Ground-state bootstrap of a triangle of double wells

On the whole of ℝ³, with ħ = 1, H = 0.5p_x² + 0.5p_y² + p_z² + V and
  V = −0.5(x² + y² + z²) + 0.5(x⁴ + y⁴ + z⁴) + 2(x²y² + y²z²) + (x − z)² − x².
Bound the ground energy E₀ on both sides.

Bounds, including derived ones, are rounded outwards (lower ones down, upper ones up). Widths, growth factors and percentages come from the printed numbers, and keep two significant digits.

Expanded, V = 0.5x⁴ + 2x²y² + 0.5y⁴ + 2y²z² + 0.5z⁴ − 0.5x² − 2xz − 0.5y² + 0.5z². The ground state is invariant under y → −y and (x, z) → (−x, −z). The partial derivatives of V are
  V_x = 2x³ + 4xy² − x − 2z
  V_y = 4x²y + 2y³ + 4yz² − y
  V_z = 4y²z + 2z³ − 2x + z
Stationarity, ⟨[H, O]⟩ = 0, gives
  O = xp_x: ⟨p_x²⟩ = 2⟨x⁴⟩ + 4⟨x²y²⟩ − ⟨x²⟩ − 2⟨xz⟩
  O = yp_y: ⟨p_y²⟩ = 4⟨x²y²⟩ + 2⟨y⁴⟩ + 4⟨y²z²⟩ − ⟨y²⟩
  O = zp_z: ⟨p_z²⟩ = 2⟨y²z²⟩ + ⟨z⁴⟩ − ⟨xz⟩ + 0.5⟨z²⟩
  O = 2xp_z − zp_x: −2⟨x³z⟩ + 4⟨xy²z⟩ + 4⟨xz³⟩ − 4⟨x²⟩ + 3⟨xz⟩ + 2⟨z²⟩ = 0
So E₀ = ⟨ε⟩, with ε = 1.5x⁴ + 6x²y² + 1.5y⁴ + 6y²z² + 1.5z⁴ − x² − 4xz − y² + z².

Every state has ⟨O†O⟩ ≥ 0, and the ground state also has ⟨O†[H, O]⟩ ≥ 0, as O cannot lower its energy. For O = ∂_x + W, with a polynomial W, these are ⟨P⟩ ≥ 0 and ⟨N⟩ ≥ 0, where
  P = xV_x + W² − W_x, N = ½V_xx − 2WV_x + 0.5W_x² + 0.5W_y² + W_z², and likewise in the other variables, with their own ⟨p²⟩ from above as the first term of P.

From below:
  O = ∂_x + 0.9x − 0.6z: P₁ = 2x⁴ + 4x²y² − 0.19x² − 3.08xz + 0.36z² − 0.9
  O = ∂_y + 1.5y: P₂ = 4x²y² + 2y⁴ + 4y²z² + 1.25y² − 1.5
  O = ∂_z − 0.6x + 1.1z: P₃ = 2y²z² + z⁴ + 0.36x² − 2.32xz + 1.71z² − 1.1
  ε − 0.5P₁ − 0.5P₂ − P₃ = 0.5x⁴ + 2x²y² + 0.5y⁴ + 2y²z² + 0.5z⁴ − 1.265x² − 0.14xz − 1.625y² − 0.89z² + 2.3
This equals 0.9 + 1.2x²y² + 1.42y²z² + Σ vᵀGv, where the positive pivots of G's Gaussian elimination show that it is a sum of squares:
  v = (z², y², x², 1), G = [0.5, 0.29, 0, −0.4865; 0.29, 0.5, 0.4, −0.8125; 0, 0.4, 0.5, −0.66295; −0.4865, −0.8125, −0.66295, 1.4], pivots ≈ 0.50, 0.33, 0.018, 0.048
  v = (z, x), G = [0.083, −0.07; −0.07, 0.0609], pivots ≈ 0.083, 0.0019
Hence E₀ ≥ 0.9.

From above:
  O = ∂_x + 2.6x − 0.2z: N₄ = −10.4x⁴ + 0.8x³z − 20.8x²y² + 1.6xy²z + 8.2x² + 10xz + 2y² − 0.8z² + 2.92
  O = ∂_y + 3.1y: N₅ = −24.8x²y² − 12.4y⁴ − 24.8y²z² + 2x² + 9.2y² + 2z² + 4.305
  O = ∂_z − 0.2x + 2z: N₆ = 1.6xy²z + 0.8xz³ − 16y²z² − 8z⁴ − 0.8x² + 8.4xz + 2y² − z² + 4.52
  −ε − 0.16N₄ − 0.15N₅ − 0.24N₆ = 0.164x⁴ − 0.128x³z + 1.048x²y² − 0.64xy²z − 0.192xz³ + 0.36y⁴ + 1.56y²z² + 0.42z⁴ − 0.42x² + 0.384xz − 1.18y² − 0.932z² − 2.19775
This equals −3.2 + Σ vᵀGv:
  v = (z², y², xz, x², 1), G = [0.42, 0.28, −0.096, −0.04, −0.466; 0.28, 0.36, −0.12, 0.124, −0.59; −0.096, −0.12, 0.08, −0.064, 0.192; −0.04, 0.124, −0.064, 0.164, −0.21; −0.466, −0.59, 0.192, −0.21, 1.00225], pivots ≈ 0.42, 0.17, 0.040, 0.014, 0.020
  v = (yz, xy), G = [1, −0.2; −0.2, 0.8], pivots ≈ 1.0, 0.76
Hence E₀ ≤ 3.2.

Give weight 1 to x, y and z and weight 2 to each momentum. Both conditions, for all O up to a total weight, and stationarity, for products of two such O, form a semidefinite program in the moments. Its least and greatest ⟨H⟩ bound E₀, and its duals are checked exactly. The width between the bounds is relative to the zero-point energy, E₀ − min V ≈ 3.19.

constraints | free moments | lower | upper | width | seconds
⟨V⟩ with position moments only | 13 | −1.1251 | none | — | 0.03
weight 2, without ⟨O†[H, O]⟩ ≥ 0 | 12 | 1.00 | none | — | 0.04
weight 2 (13 operators) | 12 | 1.00 | 3.12 | 0.66 | 0.07
weight 3 (32 operators) | 32 | 2.051 | 2.23 | 0.056 | 0.2
weight 4 (71 operators) | 65 | 2.06527 | 2.0704 | 0.0016 | 0.8
weight 5 (140 operators) | 129 | 2.06542106 | 2.065445 | 7.5×10⁻⁶ | 7
weight 6 (259 operators) | 225 | 2.06542201 | 2.06542221 | 6.3×10⁻⁸ | 88

Trial states give E₀ ≤ 2.24 (Hartree product) and E₀ ≤ 2.06542203 (24 oscillator states a variable). The bootstrap's upper bound passes the first at weight 3.

With constraints left out at weight 4, each bound's distance from the opposite end of the best interval, [2.06542201, 2.06542203], grows by the factor in brackets:

restriction | lower | upper
no O above weight 2 mixes variables | 1.997 (×450) | 2.41 (×69)
no O above weight 2 mixes three variables | 2.06518 (×1.6) | 2.0737 (×1.7)
⟨O†[H, O]⟩ ≥ 0 only to weight 3, stationarity kept | 2.051 (×95) | 2.23 (×33)
no O of weight 4 acts on y | 2.0601 (×35) | 2.165 (×20)
no O of weight 4 acts on z | 2.0620 (×23) | 2.120 (×11)

The same constraints bound other means. The further columns are uncertified.

mean of | certified at weight 4 | a loose optimum at weight 2, without ⟨O†[H, O]⟩ ≥ 0 | Hartree product state
x² | [0.4465, 0.4548] | 1.01 | 0.36
y² | [0.2699, 0.2724] | 0.34 | 0.27
z² | [0.4140, 0.4167] | 0.77 | 0.35
x²y² | [0.1012, 0.1032] | 0 within 10⁻⁴ | 0.097
y²z² | [0.09717, 0.09796] | 0 within 10⁻⁴ | 0.096
xz | [0.1605, 0.1655] | 0.58 | 0 within 10⁻⁴
x⁴ | [0.5228, 0.5324] | 1.30 | 0.34
p_x² | [0.6858, 0.6910] | 0.43 | 0.72

The covariance of x² and y² is in [−0.0227, −0.0173], so they are anticorrelated. O = x + 0.26z − 0.07x³ − 0.04x²z − 0.1xy² has zero mean, ⟨O[H, O]⟩ ≤ 0.4463 and ⟨O²⟩ ≥ 0.4457, so E₁ − E₀ ≤ 1.002 (diagonalization gives 0.979). A Gaussian with variances 0.34, 0.27 and 0.35 gives E₀ ≤ 2.254, above the best upper bound by 5.9% of the zero-point energy.